Comparing five minima of three electrons on charges 1, 1, 1/2 and 1/2

Three electrons move in the continuum around fixed charges 1, 1, 1/2 and 1/2. In atomic units Ĥ has their kinetic energy and all Coulomb energies, including C/R among the centres. E(R) is the lowest level of the symmetry named:
(a) X(1), X(2), X(3) and X(4) lie on a line in that order, with spacing R, with charges (1, 1, 1/2, 1/2): ²Σ⁺ (totally symmetric) of C∞v
(b) X(1), X(2), X(3) and X(4) lie on a line in that order, with spacing R, with charges (1, 1/2, 1, 1/2): ²Σ⁺ (totally symmetric) of C∞v
(c) X(1), X(2), X(3) and X(4) lie on a line in that order, with spacing R, with charges (1, 1/2, 1/2, 1): ²Σg⁺ (totally symmetric) of D∞h
(d) X(1), X(2), X(3) and X(4) lie on a line in that order, with spacing R, with charges (1, 1/2, 1/2, 1): ²Σu⁺ (transforming like z) of D∞h
(e) X(1), X(2), X(3) and X(4) lie on a line in that order, with spacing R, with charges (1/2, 1, 1, 1/2): ²Σu⁺ (transforming like z) of D∞h
How do their minima over R compare?

Bounds are rounded outwards (lower ones down, upper ones up). Differences between minima and their percentages come from the printed bounds.

At sizes chosen from an uncertified scan of each curve, correlated Gaussians give upper bounds. Lower bounds come from Bazley's projection of the repulsion, or from Temple's inequality weighted by the inverse kinetic energy, with Bazley's bound on the next level of the same symmetry. Near each minimum:

curve | C | enclosures of E at sizes R
(a) | (1/4)/1 + (1/2)/1 + 1/1 + 2·(1/2)/2 + (1/2)/3 ≈ 2.417 | [−1.3716, −1.3449] at 1.35, [−1.4003, −1.3793] at 1.73, [−1.3613, −1.3413] at 2.4
(b) | 3·(1/2)/1 + (1/4)/2 + 1/2 + (1/2)/3 ≈ 2.292 | [−1.3614, −1.3486] at 1.45, [−1.3798, −1.3682] at 1.8, [−1.3615, −1.3475] at 2.35
(c) | (1/4)/1 + 2·(1/2)/1 + 2·(1/2)/2 + 1/3 ≈ 2.083 | [−1.23955, −1.23512] at 1.7, [−1.2759, −1.2624] at 2.25, [−1.24474, −1.24062] at 3.2
(d) | (1/4)/1 + 2·(1/2)/1 + 2·(1/2)/2 + 1/3 ≈ 2.083 | [−1.34247, −1.34105] at 1.55, [−1.34485, −1.34342] at 1.68, [−1.34244, −1.34097] at 1.83
(e) | 2·(1/2)/1 + 1/1 + 2·(1/2)/2 + (1/4)/3 ≈ 2.583 | [−1.3694, −1.3304] at 1.35, [−1.4095, −1.3826] at 1.83, [−1.3578, −1.3385] at 2.6

Scaling lengths by R turns R²Ĥ into a kinetic energy plus R times a fixed potential, so R²E is concave and lies above its chords. The chords through those sizes bound the minimum, and chords through further ones, which are not listed, show that E is higher in the rest of the range given. Where that range is open at one end or both, bounds without the electrons' repulsion cover what remains. A minimum over less than all R may be only local.

curve | sizes solved | range | R at the minimum | minimum | above (e)
(a) | 8 | R ≤ 13 | 1.35 to 2.4 | [−1.418, −1.3793] | [−0.0354, 0.0487]
(b) | 8 | R ≤ 9 | 1.45 to 2.35 | [−1.395, −1.3682] | [−0.0124, 0.0598]
(c) | 7 | R ≤ 6.2 | 1.7 to 3.2 | [−1.299, −1.2624] | [0.0836, 0.1656] (±33%)
(d) | 10 | R ≤ 7 | 1.55 to 1.83 | [−1.3463, −1.34342] | [0.0363, 0.08458] (±40%)
(e) | 6 | R ≤ 8 | 1.35 to 2.6 | [−1.428, −1.3826] | —

The minima are ordered {(e), (a), (b)} < (d) < (c), with overlapping enclosures in braces. Nothing is proved about other shapes.